Bose–Bose mixture on the chain of fused hexagons at filling 1/2 + 1/2

Each site of the infinite chain of fused hexagons (two legs ABAB…, with rungs between the A sites) holds any number of bosons a and b, with n = n_a + n_b. An A site (1/2 of all) has 2 leg bonds and 1 rung bond, and a B site has 2 leg bonds.
H = −Σ_leg K_ij − ¼ Σ_rung K_ij + Σ u_i, with K_ij = a_i†a_j + b_i†b_j + h.c. and u = (3/2)n_a(n_a − 1) + 3n_b(n_b − 1) + 6n_a n_b.
Bound e, the lowest energy per site at mean density ⟨n_a⟩ = 1/2 and ⟨n_b⟩ = 1/2.

Bounds and percentage ranges are rounded outwards (lower ends down, upper ends up). Gaps and other percentages come from the printed numbers.

Anderson's bound writes H as a sum of overlapping cluster Hamiltonians h, each at least its lowest level. A chemical potential handles the density: replacing u by v = u + 0.1n_a − 0.3n_b shifts e by −0.1. Each h conserves N = Σ n, so small N can be diagonalized (levels at or near the minimum are rounded down, to certified floors). For the tail of large N, h is bounded by a sum of one-site floors, since ±K_ij ≤ n_i + n_j, and minimizing over the composition gives u ≥ (3/2)n² − (3/2)n_a − 3n_b. Of the coefficients of n_a and n_b, the lower is used for n.
A leg bond, from A to B, has h = −K₁₂ + (4/9)v₁ + ½v₂. On |0, ab⟩, |b, a⟩, |a, b⟩, |ab, 0⟩ it is [2.9, −1, −1, 0; −1, −1/12, 0, −1; −1, 0, −19/180, −1; 0, −1, −1, 116/45]. For N = 0…6 the lowest levels, with their (N_a, N_b), are 0, −1.142 (0, 1), −1.3199 (2, 0), −1.002 (3, 0), −0.006 (4, 0), 1.682 (5, 0), 4.062 (6, 0). For whole n the floor is (2/3)n² − (37/15)n ≥ 2n − 7.4 on A and 0.75n² − 2.65n ≥ 2n − 7.2 on B, so h ≥ 2N − 14.6, which is at least −0.6 from N = 7 on.
A rung bond has h = −¼K₁₂ + (1/9)(v₁ + v₂). On |a, b⟩, |ab, 0⟩ (symmetrized) it is [−1/45, −1/2; −1/2, 29/45]. For N = 0…6 the lowest levels, with their (N_a, N_b), are 0, −0.283 (0, 1), −0.3382 (2, 0), −0.276 (3, 0), −0.054 (4, 0), 0.331 (5, 0), 0.879 (6, 0). For whole n the floor is (1/6)n² − (37/60)n ≥ 0.6n − 2.2 on each end, so h ≥ 0.6N − 4.4, which is at least −0.2 from N = 7 on.
So e ≥ 0.1 − 1.3199 + 1/4 × (−0.3382) ≥ −1.305.

Trial states bound e from above. The best Gutzwiller product of one-site states that was found without phase separation has a cell of 4 sites. On-site energy 0.809 and hopping −1.541 give e ≤ −0.732. Products of clusters of 2 sites, holding 1/2 of the leg bonds, give −0.789. Matrix-product states of bond dimension 2, 4 and 8 give −0.790, −0.862 and −0.888. Separating the species, each at density 1, in a matrix-product state, gives 1/2 × (−1.194) + 1/2 × (−0.670), or e ≤ −0.932.

In the table, a cluster's bonds first have equal weights within a class, each with its share of its ends. Then each u, n_a, n_b and bond gets its own weight. The chemical potential is optimized for every entry. Sectors up to the listed N (lower for a row's smaller clusters) are certified one by one, on symmetric states, which hold the lowest level by Perron–Frobenius. A star is all the bonds at one site. An asterisk means that the tail's floor is reached, so a higher N could do better. Gaps from the reweighted bounds to −0.932 are relative to T = 1.64, the size of the hopping energy in the phase-separated state.
clusters | sites | N ≤ | states in the largest sector | e ≥ (equal) | e ≥ (reweighted) | gap | seconds
bonds | 2, 2 | 18 | 100 | −1.304 | −1.303 | 23% | 2
pairs of adjacent bonds of one class + rung bonds | 3, 3, 2 | 11 | 300 | −1.148 | −1.129 | 12% | 3
stars | 4, 3 | 18 | 24650 | −1.107 | −1.086* | 9.4% | 80

For the stars, leaving the weights of n, of u or of the bonds unoptimized gives −1.101, −1.098 or −1.090. With all weights free, also making equivalent sites agree on every P(n) up to n = 4 gives −1.085. Thus −1.085 ≤ e ≤ −0.932, and the Gutzwiller bound is too high by 12% to 22% of T.

With the hopping scaled by s, using reweighted pairs of adjacent bonds of one class + rung bonds:
s | e ≥ | Gutzwiller e ≤
1/4 | −0.090 | 0.000
1/2 | −0.345 | −0.107
3/4 | −0.705 | −0.375
5/4 | −1.587 | −1.136
3/2 | −2.065 | −1.568
2 | −3.057 | −2.480
As e is concave in s, the true hopping energy at s = 1 is at least (−3.057 + 0.932)/1 = −2.125 and at most (−0.932 + 0.345)/0.5 = −1.174.